Eleven strictly correlated electrons in a dome-shaped dot

In the continuous plane, eleven electrons have a density ρ ∝ (1 − r²/4)² for r < 2. Pairs at distance d repel with w = 1/d. V is the least mean repulsion of any plan, a joint distribution of the 11 positions with density ρ.

Bounds on V and on integrals are rounded outwards (lower ones down, upper ones up), and percentages come from the printed numbers unless stated otherwise. The tangent's constant term is rounded down.

For a closed-form bound, project each position stereographically to a unit vector X in three dimensions, with r = 0.78 on the equator. Then 1/d = cc′/|X − X′| for c² = 1.56/(0.6084 + r²). By its tangent in |X − X′|² near 1.5², 1/|X − X′| is at least 0.7037 + 0.2963 X·X′. The pair sums are squares of Σc and ΣcX less self-terms, and a mean square is at least the squared mean. With ∫ρc ≥ 11.78, ∫ρc² ≤ 13.33 and |∫ρcX| ≥ 0.55, this gives V ≥ ½[0.7037(11.78² − 13.33) + 0.2963(0.55² − 13.33)] ≥ 42.2.

Upper bounds. The mean number N(r) within r is 1, 2, … at r = 0.354, 0.509, 0.635, 0.748, 0.855, 0.961, 1.07, 1.19, 1.32, 1.48. Cut ρ into 2200 thin annuli of equal weight, deal them into 200 equally likely configurations, optimize each one's angles and rotate it at random. Placing electrons at N(r) = t, 1 + t, 2 + t, … for 0 < t < 1 gives V ≤ 47.354, the zigzag t, 2 − t, 2 + t, 4 − t, 4 + t, … gives 47.244, and annealing the deal gives 47.195 (8 s).

Lower bounds. Suppose w ≥ g = u(r) + u(r′) + Σ_{l≤L} K_l(r, r′) cos lθ at all radii and mutual angles θ, where each kernel K_l is positive semidefinite. Summed over all pairs and self-pairs, its term is a sum of squared multipole moments, which average at least those of ρ (zero for l > 0). So V ≥ 10∫ρu + ½∬ρρK₀ − ½Σ∫ρK_l(r, r). A semidefinite program finds g in 20 radial splines, and interval arithmetic checks it everywhere, lowering it slightly where needed. Gaps to the best plan are relative to its repulsion:
L | unknowns | V ≥ | gap | time | g at r = r′ = 0.91
0 | 210 | 33.480 | 29% | 5 s | 0.549
1 | 420 | 42.438 | 10% | 8 s | 0.772 + 0.315 cos θ
2 | 630 | 45.533 | 3.5% | 7 s | 0.902 + 0.505 cos θ + 0.152 cos 2θ
3 | 840 | 46.693 | 1.1% | 8 s | 0.987 + 0.635 cos θ + 0.249 cos 2θ + 0.080 cos 3θ
4 | 1050 | 47.068 | 0.27% | 9 s | 1.038 + 0.712 cos θ + 0.313 cos 2θ + 0.126 cos 3θ + 0.037 cos 4θ
6 | 1470 | 47.159 | 0.076% | 13 s | 1.071 + 0.766 cos θ + 0.356 cos 2θ + 0.160 cos 3θ + 0.062 cos 4θ + 0.017 cos 5θ + 0.001 cos 6θ
8 | 1890 | 47.160 | 0.074% | 19 s | 1.071 + 0.765 cos θ + 0.356 cos 2θ + 0.160 cos 3θ + 0.062 cos 4θ + 0.016 cos 5θ + 0.001 cos 6θ
Terms of g under 0.0005 in size are left out.

So 47.160 ≤ V ≤ 47.195. What follows is uncertified. In the best plan, multipole fluctuations account for 3% of the unrounded gap (l = 0), 16% (l = 1), 5% (l = 2), 7% (l = 3), 5% (l = 4), 2% (l = 5) and 4% (l = 6). The rest is any other l, w − g on the plan's pairs, and discretization.

The bound's derivative approximates the Kantorovich potential v = δV/δρ; a trap −v would balance the repulsion. The last three columns are averages over the best plan, for an electron at r and for the count within r:
r | N(r) | ρ | v − v(1.7) | r² × outward force | distance to nearest neighbour | count's variance
0.16 | 0.21 | 2.6 | 6.64 | 0.04 | 0.64 | 0.17
0.27 | 0.59 | 2.5 | 6.43 | 0.17 | 0.65 | 0.24
0.46 | 1.65 | 2.4 | 5.87 | 0.79 | 0.66 | 0.23
0.61 | 2.79 | 2.2 | 5.25 | 1.72 | 0.66 | 0.35
0.73 | 3.84 | 2.0 | 4.67 | 2.69 | 0.67 | 0.50
0.85 | 4.95 | 1.8 | 4.02 | 3.99 | 0.68 | 0.73
0.97 | 6.08 | 1.5 | 3.35 | 5.33 | 0.75 | 0.08
1.1 | 7.27 | 1.3 | 2.63 | 6.55 | 0.79 | 0.63
1.2 | 8.12 | 1.1 | 2.10 | 7.31 | 0.80 | 0.87
1.4 | 9.54 | 0.68 | 1.15 | 8.57 | 0.88 | 0.47
1.6 | 10.49 | 0.34 | 0.349 | 9.45 | 0.98 | 0.25
1.7 | 10.76 | 0.20 | 0 | 9.77 | 1.1 | 0.18

How closely the rounded series for g follow w at r = r′ = 0.91 (rounded and not yet lowered, they can slightly exceed it):
θ | w | L = 1 | L = 2 | L = 4 | L = 8
15° | 4.210 | 1.076 | 1.521 | 2.104 | 2.267
30° | 2.123 | 1.045 | 1.415 | 1.793 | 1.866
45° | 1.436 | 0.995 | 1.259 | 1.415 | 1.425
60° | 1.099 | 0.930 | 1.079 | 1.093 | 1.094
75° | 0.903 | 0.854 | 0.901 | 0.881 | 0.894
90° | 0.777 | 0.772 | 0.750 | 0.762 | 0.776
105° | 0.693 | 0.690 | 0.640 | 0.690 | 0.693
120° | 0.634 | 0.615 | 0.574 | 0.633 | 0.633
150° | 0.569 | 0.499 | 0.541 | 0.559 | 0.568
180° | 0.549 | 0.457 | 0.549 | 0.550 | 0.549

Each program's dual is a relaxed pair distribution. In any plan 11 + 2⟨Σ_{i<j} cos lθ⟩ is a mean square, but these distributions need to keep it nonnegative only for l ≤ L:
l | L = 1 | L = 2 | L = 4 | L = 8 | plan
1 | 0.4 | 0.1 | 0.2 | 0.2 | 0.2
2 | −94 | 1.7 | 0.3 | 0.3 | 0.2
3 | 40 | −83 | 4 | 2.2 | 1.1
4 | 102 | 49 | 5 | 7 | 9
5 | −32 | 19 | −39 | 1.4 | 1.7
6 | −61 | 80 | 66 | 1.9 | 1.0

Some of the plan's configurations, as radii and angles from the outermost, with their repulsion before rounding:
1.4 at 0°, 1.3 at 156°, 1.3 at 78°, 1.3 at 287°, 1.2 at 223°, 0.76 at 38°, 0.73 at 115°, 0.69 at 329°, 0.61 at 184°, 0.56 at 259°, 0.11 at 59°: repulsion 47.0
1.6 at 0°, 1.5 at 170°, 1.2 at 288°, 1.1 at 231°, 1.1 at 81°, 0.84 at 127°, 0.81 at 34°, 0.72 at 334°, 0.58 at 186°, 0.47 at 268°, 0.19 at 75°: repulsion 47.1
1.8 at 0°, 1.4 at 176°, 1.2 at 284°, 1.1 at 80°, 0.99 at 230°, 0.89 at 128°, 0.83 at 31°, 0.78 at 334°, 0.52 at 182°, 0.43 at 275°, 0.25 at 71°: repulsion 47.1
1.6 at 0°, 1.5 at 155°, 1.2 at 257°, 0.99 at 51°, 0.98 at 104°, 0.96 at 305°, 0.95 at 209°, 0.63 at 355°, 0.58 at 159°, 0.39 at 259°, 0.30 at 73°: repulsion 47.4
1.6 at 0°, 1.5 at 160°, 1.2 at 260°, 1.0 at 54°, 1.0 at 107°, 0.94 at 308°, 0.93 at 212°, 0.62 at 359°, 0.57 at 161°, 0.36 at 262°, 0.34 at 76°: repulsion 47.5